Proving the ground-state spin of a square of two-orbital ions with seven electrons as the hopping varies

The cluster has eight orbitals and seven electrons, with model parameters in eV:
- ions A, B, C and D: orbitals a and b at ε = 0, with a raised by 0.3; U = 3, J = 0.7
Each atom has Σ εᵢnᵢ + U Σ nᵢ↑nᵢ↓, plus Kanamori's (U − 5J/2)nᵢnⱼ − 2J Sᵢ·Sⱼ + J(c†ᵢ↑c†ᵢ↓cⱼ↓cⱼ↑ + h.c.) for each pair of its orbitals. The hopping −t Σσ (c†ᵢσ cⱼσ + h.c.) has t = 1.4 for A(a)–B(a), B(a)–C(a), C(a)–D(a) and A(a)–D(a); t = 0.35 for A(b)–B(b), B(b)–C(b), C(b)–D(b) and A(b)–D(b).

Let H(λ) be this Hamiltonian with every hopping multiplied by λ. E(S) is the finite model's lowest energy with seven electrons and total spin S. Which spin is lowest at each point of 0.4 ≤ λ ≤ 0.8?

Lower bounds are rounded down, intervals where the spin is proved are rounded inwards, and those that contain a crossing outwards. Percentages come from the printed intervals.

Values on a grid prove nothing in between, but each E is a minimum of functions linear in λ, and so is concave. It therefore lies above the chord through any two lower bounds, between their points, and below the straight line ⟨H(λ)⟩ of any one trial state, whose slope is that state's hopping energy per unit λ. The lower bounds below come from verified Cholesky factorizations (the numbers of multiplets are 2352 for S = 1/2 and 1344 for S = 3/2; 9.8 s in all), and the lines from the lowest state at each point, rounded upwards.

λ | E(1/2) ≥ | line above E(1/2) | E(3/2) ≥ | line above E(3/2) | other spins ≥
0.4 | 2.3769 | 4.0863 − 4.2731λ | 2.3430 | 3.9361 − 3.9823λ | 2.3833
0.5 | 1.9278 | 4.2753 − 4.6949λ | 1.9273 | 4.0888 − 4.3226λ | 2.0063
0.6 | 1.4407 | 4.4606 − 5.0329λ | 1.4802 | 4.2477 − 4.6123λ | 1.5970
0.8 | 0.3816 | 4.8008 − 5.5239λ | 0.4967 | 4.7541 − 5.3216λ | 0.6938

The lines above E(1/2) from λ = 0.6 and 0.8 meet at λ ≈ 0.692872, at a height of 0.9734. The nearest rival chord, under E(3/2), is at 1.0235 there and clears both ends too, so S = 1/2 on that whole interval. The points were chosen one at a time, each near the middle of a long stretch that was still open. Using every interval's chords and the lines from its two ends, they decide this much:

point added | proved | share of the range left open
0.4 and 0.8 | S = 3/2 on (0.4, 0.433); S = 1/2 on (0.674, 0.8) | 60%
0.5 | S = 3/2 on (0.4, 0.5); S = 1/2 on (0.648, 0.8) | 37%
0.6 | S = 3/2 on (0.4, 0.5005); S = 1/2 on (0.5025, 0.8) | 0.50%

The quartet and the doublet cross somewhere in 0.5005 ≤ λ ≤ 0.5025. At λ = 0.5 their lines' slopes are −4.3226 and −4.6949, so raising λ favours the doublet.